Weighted clusters for the transverse-field Ising ferromagnet on a bond-depleted dice lattice, J = (−0.2, −1, −0.5), h = 1.2

Spins 1/2 with Pauli matrices X, Y, Z sit on an infinite dice lattice with 1/4 of its bonds removed. Its 2D cell has twelve sites (A, B1 to B3, C1, C2, D1 to D6), and C2(0,1) is C2 shifted by (0,1) cells. Each cell's 18 bonds form three symmetry classes:
class 1, J₁ = −0.2: B1–C1, B1–C2(0,1), B2–C1, B2–C2, B3–C1(1,−1), B3–C2 (making a connected net)
class 2, J₂ = −1: A–D1, A–D2, A–D3, A–D4, A–D5, A–D6 (making six-arm stars)
class 3, J₃ = −0.5: B1–D1, B1–D2, B2–D3(−1,0), B2–D5(−1,0), B3–D4, B3–D6 (making three-site paths)
H = Σ J ZᵢZⱼ − h Σ Xᵢ counts each bond once, with h = 1.2. Bound the ground-state energy per site, e.

Bounds are rounded outwards (lower ones down, upper ones up), and a tiny safety margin can shift even round values. Gaps and percentages come from the printed numbers.

Let z₁, z₂, z₃ be the means of ⟨ZZ⟩ over each class and x(A), x(B), x(C), x(D) those of ⟨X⟩ over each letter's sites. Then e = −0.1 z₁ − 0.5 z₂ − 0.25 z₃ − 0.1 x(A) − 0.3 x(B) − 0.2 x(C) − 0.6 x(D). A site's X term anticommutes with its half of its bonds, of norm 3 at an A site, 0.7 at a B site, 0.3 at a C site and 0.75 at a D site. Their squares add, so e ≥ −(1/12)√(1.2² + 3²) − (1/4)√(1.2² + 0.7²) − (1/6)√(1.2² + 0.3²) − (1/2)√(1.2² + 0.75²) ≥ −1.5303.

Any state bounds e from above. These repeat a unit along the given cell vectors, perhaps with commuting or disjoint gates on top, so that interval arithmetic can evaluate them on the infinite lattice.
optimized unit | repeated by | e ≤
twelve unentangled spins | (1,0) (0,1) | −1.3470
twelve spins with 18 commuting gates exp(−iθSᶻSᶻ), one a bond, in local axes | (1,0) (0,1) | −1.3597
one 12-site cluster | (1,0) (0,1) | −1.3651
one 14-site and one 10-site cluster joined by three 4-site gates | (1,0) (1,−2) | −1.3674

For Anderson's cluster bound, spread one cell's total couplings, −1.2 for z₁, −6 for z₂, −3 for z₃, −1.2 for x(A), −3.6 for x(B), −2.4 for x(C) and −7.2 for x(D), over the matching terms in a cluster, to make an operator W. Averaged over its symmetry copies, ⟨W⟩ = 12e in the ground state, so e ≥ λ/12 for its lowest eigenvalue λ. The weights can be tuned, and other terms added with weights that cancel over equivalent places, since neither changes that average. These are five of 35 clusters tried with tuned weights, each the best trade-off of bound and simplicity in its size range, except IV, picked as a weaker contrast:
I, D1 with its two neighbours and three further sites: D1, A, B1, D2, D4, C1
II, B1 with its four neighbours and three further sites: B1, D1, D2, A, C1, C2(0,1), D4, D5
III, D1 with its two neighbours and eight further sites: D1, A, B1, D2, D4, C1, D6, D5, D3, B3, B2
IV, an octagon with two of its ten neighbours and one further site: A, D2, B1, C1, B2, C2, B3, D6, D3, D5, B2(1,0)
V, an octagon with four of its ten neighbours and one further site: A, D1, B1, C1, B2, C2, B3, D4, D3, D5, B2(1,0), D2, D6

The table has certified lower bounds on e, with the number of free weights in brackets. The gap is from a row's best bound to the best trial state's energy, relative to that energy's magnitude, 1.3674.
cluster | sites | bonds by class | equal weights | tuned weights | added pair terms | added three-site terms | gap | seconds
I | 6 | 1+3+2 | −1.3984 | −1.3938 (5) | −1.3938 (11) | −1.3938 (24) | 1.9% | 0.2
II | 8 | 2+4+2 | −1.3910 | −1.3848 (2) | −1.3840 (4) | −1.3840 (6) | 1.2% | 0.2
III | 11 | 2+6+4 | −1.3930 | −1.3749 (16) | −1.3735 (100) | not run | 0.45% | 43
IV | 11 | 4+4+4 | −1.3935 | −1.3842 (6) | −1.3827 (24) | not run | 1.1% | 2
V | 13 | 4+6+6 | −1.3812 | −1.3730 (9) | −1.3726 (52) | not run | 0.38% | 26
On V, tuned weights close 59% of the gap from −1.3812 and added pair terms 2.9%.

Number the sites of II from 1 to 8. Each row's terms share its weight evenly.
for | terms | equal weight | mean in a ground state of that W | tuned weight
z₁ | 1–5, 1–6 | −1.2 | 0.189 | −1.2
z₂ | 2–4, 3–4 | −3 | 0.626 | −4.7
z₂ | 4–7, 4–8 | −3 | 0.537 | −1.3
z₃ | 1–2, 1–3 | −3 | 0.435 | −3
x(A) | 4 | −1.2 | 0.525 | −1.2
x(B) | 1 | −3.6 | 0.842 | −3.6
x(C) | 5, 6 | −2.4 | 0.974 | −2.4
x(D) | 2, 3 | −3.6 | 0.738 | −6.4
x(D) | 7, 8 | −3.6 | 0.838 | −0.8
Equal weights let x(D) be 0.738 on site 2 but 0.838 on the equivalent site 7. Tuning gives these two terms the weights −3.2 and −0.40, and both means become 0.781 in a mixture of the tuned W's lowest states. With these rounded weights, interval Cholesky factorization proves W ≥ −16.6166, so e ≥ −1.3848.

That optimum still tells apart operators that the lattice makes equivalent. Added terms equalize the set below, the best of up to four tried, using one of the two further free weights.
added terms | mean beforehand | weight
Y₂Y₄, Y₃Y₄ | −0.251 | −0.46
Y₄Y₇, Y₄Y₈ | −0.225 | 0.46
The nine earlier weights are now −1.2, −5.62, −0.38, −3, −1.2, −3.6, −2.4, −7.19, −0.01. With this rounding, W ≥ −16.6083, so e ≥ −1.3841, a gain of 0.0007. The table's −1.3840 comes from a separate certificate, with all four free weights tuned to seven decimals.

The best lower bound is the table's entry for V with added pair terms, whose certificate isn't printed. So −1.3726 ≤ e ≤ −1.3674, which is 0.0204 to 0.0256 below the unentangled state's −1.3470. Quantum Monte Carlo on 768 sites at temperature 1/10 gives an uncertified −1.3670 ± 0.0003, which is 0.0004 above the upper bound, but within twice its error of it.
uncertified mean | optimum of cluster V | best trial state | difference × coefficient in e
z₁ | 0.1979 | 0.0767 | 0.0121
z₂ | 0.5972 | 0.5883 | 0.0045
z₃ | 0.3738 | 0.3604 | 0.0034
x(A) | 0.4316 | 0.4444 | −0.0013
x(B) | 0.8736 | 0.8871 | −0.0041
x(C) | 0.9645 | 0.9885 | −0.0048
x(D) | 0.7709 | 0.7787 | −0.0047
The last column adds up to 0.0051, which differs from cluster V's gap of 0.0052 owing to rounding.

Retuning cluster III, without added terms, at other values of h gives these bounds, beside some of its uncertified means:
h | e ≥ | x(A) | x(B) | x(C) | x(D)
0.45 | −0.9298 | 0.08 | 0.35 | 0.63 | 0.30
0.7 | −1.0389 | 0.15 | 0.56 | 0.82 | 0.46
0.95 | −1.1892 | 0.27 | 0.75 | 0.92 | 0.63
1.45 | −1.5860 | 0.60 | 0.93 | 0.98 | 0.86
1.7 | −1.8111 | 0.71 | 0.96 | 0.99 | 0.91
2.2 | −2.2817 | 0.83 | 0.98 | 0.99 | 0.96
Used as a trial state at another h, the original ground state has energy e + (−(1/12)x(A) − 0.25 x(B) − (1/6)x(C) − 0.5 x(D))(h − 1.2), which can't be below that row's bound. Since e ≤ −1.3674, h = 1.45 gives (1/12)x(A) + 0.25 x(B) + (1/6)x(C) + 0.5 x(D) ≤ (−1.5860 + 1.3674)/(−0.25) ≤ 0.875 and h = 0.95 gives (1/12)x(A) + 0.25 x(B) + (1/6)x(C) + 0.5 x(D) ≥ (−1.1892 + 1.3674)/0.25 ≥ 0.712.